Bosons with pair hopping on the body-centred cubic lattice at filling 1/2

Each site of the infinite body-centred cubic lattice holds any number of bosons, n = b†b. A site has 8 neighbours.
H = −Σ_⟨ij⟩ K_ij + Σ u_i, with K_ij = b_i†b_j + ½b_i†²b_j² + h.c. and u = 10n(n − 1).
Bound e, the lowest energy per site at mean density ⟨n⟩ = 1/2.

Bounds and percentage ranges are rounded outwards (lower ends down, upper ends up). Gaps and other percentages come from the printed numbers.

Anderson's bound writes H as a sum of overlapping cluster Hamiltonians h, each at least its lowest level. A chemical potential handles the density: replacing u by v = u + 3.1n shifts e by 1.55. Each h conserves N = Σ n, so small N can be diagonalized (levels at or near the minimum are rounded down, to certified floors). For the tail of large N, h is bounded by a sum of one-site floors, since K_ij ≤ κ_i + κ_j with κ = ½n + ½n².
A bond has h = −K₁₂ + (1/8)(v₁ + v₂). On |1, 1⟩, |2, 0⟩ (symmetrized) it is [0.775, −2; −2, 2.275]. For N = 0…2 the lowest levels are 0, −0.6126, −0.611. For whole n the floor is 0.75n² − 1.3625n ≥ n − 1.725 on each end, so h ≥ N − 3.45, which is at least −0.45 from N = 3 on. So e ≥ −1.55 + 4 × (−0.6126) ≥ −4.001.

For the star of bonds around a site, let h be 0.52u + 2.14n at the centre, plus the mean of 0.48u + 2.1n − 4K over its 8 neighbours. For N = 0…7 the lowest levels are 0, −0.496, −0.809, −1.001, −1.094, −1.0935, −0.999, −0.803, and none is below −0.497 from there to N = 14. For whole n the floor is 3.2n² − 5.06n ≥ 0.46n − 2.32 on the centre and 0.35n² − 0.5875n ≥ 0.46n − 0.6975 on each of 8 tips, so h ≥ 0.46N − 7.9, which is at least −1 from N = 15 on. The stars add up to H with u replaced by u + 4.24n, so e ≥ −2.12 − 1.094 ≥ −3.214.

Trial states bound e from above. The best Gutzwiller product of one-site states that was found has probabilities P(0), P(1), … ≈ 0.547, 0.409, 0.041, 0.003, <0.001, … with |⟨b⟩| = 0.68. From its unrounded amplitudes, on-site energy 1.0011 and hopping −4.0205 give e ≤ −3.019. Products of clusters of 2 sites, holding 1/8 of the bonds, give −3.023. Those of 4 sites, holding 1/4 of the bonds, give −3.027.

In the table, a cluster's bonds first have equal weights within a class, each with its share of its ends. Then each u, n and bond gets its own weight. The chemical potential is optimized for every entry. Sectors up to the listed N are certified one by one, on symmetric states, which hold the lowest level by Perron–Frobenius. Gaps from the reweighted bounds to −3.027 are relative to T = 4.01, the size of the hopping energy in the cluster product.
clusters | sites | N ≤ | states in the largest sector | e ≥ (equal) | e ≥ (reweighted) | gap | seconds
bonds | 2 | 24 | 13 | −4.001 | −4.001 | 24% | 0.04
4-rings | 4, 4 | 6 | 16 | −3.509 | −3.509 | 12% | 0.05
stars | 9 | 16 | 795 | −3.215 | −3.214 | 4.7% | 0.4

For the stars, leaving the weights of n or of u unoptimized gives −3.214 or −3.215. With all weights free, also making equivalent sites agree on every P(n) up to n = 4 adds nothing visible. At the reweighted optimum (−3.214) the 9-site cluster has N = 4 and 5 with weights 0.50 and 0.50, and P(n) ≈ 0.540, 0.422, 0.037, 0.001, <0.001, … on a site of degree 8, against 0.546, 0.410, 0.041, 0.003, <0.001, … in the cluster product. Thus −3.214 ≤ e ≤ −3.027, and the Gutzwiller bound is too high by 0.19% to 4.9% of T.

With the hopping scaled by s, using reweighted stars:
s | e ≥ | Gutzwiller e ≤ | its largest |⟨b⟩|
1/4 | −0.626 | −0.555 | 0.55
1/2 | −1.377 | −1.239 | 0.61
3/4 | −2.246 | −2.066 | 0.65
5/4 | −4.255 | −4.066 | 0.69
As e is concave in s, the true hopping energy at s = 1 is at least (−4.255 + 3.027)/0.25 = −4.912 and at most (−3.027 + 1.377)/0.5 = −3.3.